Quantum bond vibrations in a C₁₃H₇ skeleton with one four-membered ring, two five-membered rings and one seven-membered ring

In a Su–Schrieffer–Heeger model without Coulomb terms, 13 π electrons in all, each of spin ½, move on 13 carbon atoms, bonded along 1–2–3–4–5–6–7–8–9–10–11–12–3, 1–13–6, 2–5, 4–8. The one-electron matrix h has −t on each of the 16 bonds, and each t is the coordinate of its own untruncated oscillator, with the potential (t − 1)²/κ and the quantum ω. In units of an unstrained bond's hopping, κ = 0.5 and ω = 0.1. Enclose the ground energy E, counted from the free oscillators' zero-point energy.

Bounds are rounded outwards (lower ones down, upper ones up), and both terms of a bond's energy are rounded so as to lower it. The tables' gaps come from the printed numbers.

At t = 1, det(x + h) = x(x¹² − 16x¹⁰ + 93x⁸ − 4x⁷ − 246x⁶ + 24x⁵ + 294x⁴ − 40x³ − 132x² + 14x + 16). The occupied Hückel levels are −2.650, −1.813, −1.683, −1.326, −0.836, −0.518, 0, the last singly, which give −17.652. A Lewis structure that doubles 1–13, 3–12, 4–5, 6–7, 8–9, 10–11, at t = 1.5, gives E ≤ −6·2.5 = −15.

At any geometry the electrons' energy is at least −tr|X|, with X = h − μ, and tr|X| ≤ tr(A + XA⁻¹X)/2 for every matrix A > 0. That is quadratic in the t's, so H lies above a set of softened harmonic oscillators. For μ = 0 and a diagonal A, each atom adds −A/2. A bond gains −ct², with c the mean of 1/A on its two atoms, and its ground energy is −c/(1 − κc) + (ω/2)(√(1 − κc) − 1).
A = 2.1, as in McClelland's bound, gives E ≥ −13·1.05 − 16(0.625 + 0.0064) = −23.7524. Better, take A = 1.9 on the seven atoms with two bonds and 2.3 on the six atoms with three bonds:
four bonds of type 2–2: c = 10/19, 1 − κc = 14/19, energy −0.7143 − 0.0071
six bonds of type 2–3: c = 210/437, 1 − κc = 332/437, energy −0.6326 − 0.0065
six bonds of type 3–3: c = 10/23, 1 − κc = 18/23, energy −0.5556 − 0.0058
So E ≥ −(7·1.9 + 6·2.3)/2 − 4·0.7214 − 6·0.6391 − 6·0.5614 = −23.6386.

From above, relaxing the bonds to t = 1 + κp, with p the bond order, moves the levels to −3.32, −2.37, −2.15, −1.70, −1.10, −0.69, 3e-4, at an elastic cost of 2.506. From the unrounded levels, that determinant gives E ≤ −20.153, and mixing in states with one phonon and one electron–hole pair gives E ≤ −20.208 (40 ms). The tables give upper minus lower bound relative to the upper bound's gain over Hückel, here 2.556. The choice A = |X|, with μ at the Fermi level, makes the inequality exact at one geometry, but here μ lies on the half-filled level, so |X| is singular. The first two rows are worked above, and the last bound is a separate certificate with a full matrix A.
A | E ≥ | gap
a number | −23.7524 | 139%
by number of bonds | −23.6386 | 134%
optimized (20 ms) | −20.526 | 12%

The optimized A leaves frequencies of 0.36, 0.45, 0.51, 0.53, 0.58, 0.69, 0.72, 0.74, 0.76, 0.78, 0.82, 0.83, 0.85, 0.86, 0.86, 0.89 times ω. Against the determinant it loses 0.373, 36% of that in the potential's minimum and 64% in zero-point energy, while the phonon admixture gains 0.055. Uncertified:
bonds | relaxed t | mean t in the lower bound
1–2, 5–6, 8–9 | 1.29 | 1.28
1–13 | 1.36 | 1.36
2–3 | 1.19 | 1.19
2–5, 4–8 | 1.22 | 1.22
3–4 | 1.24 | 1.23
3–12 | 1.32 | 1.32
4–5 | 1.23 | 1.23
6–7 | 1.28 | 1.28
6–13 | 1.22 | 1.23
7–8 | 1.29 | 1.29
9–10 | 1.34 | 1.34
10–11 | 1.31 | 1.31
11–12 | 1.33 | 1.32

one change | range of relaxed t | E ≥, optimized A | E ≤ | gap
ω = 0.03 | as above | −20.344 | −20.171 | 6.9%
ω = 0.3 | as above | −20.948 | −20.294 | 25%
ω = 0.5 | as above | −21.315 | −20.364 | 35%
ω = 1 | as above | −22.127 | −20.496 | 57%
κ = 0.1 | 1.04 to 1.07 | −18.270 | −18.164 | 21%
κ = 0.2 | 1.08 to 1.14 | −18.842 | −18.676 | 16%
κ = 0.3 | 1.12 to 1.21 | −19.406 | −19.187 | 14%
κ = 1.2 | 1.42 to 1.90 | −24.467 | −23.769 | 11%
κ = 1.5 | 1.48 to 2.13 | −26.191 | −25.295 | 12%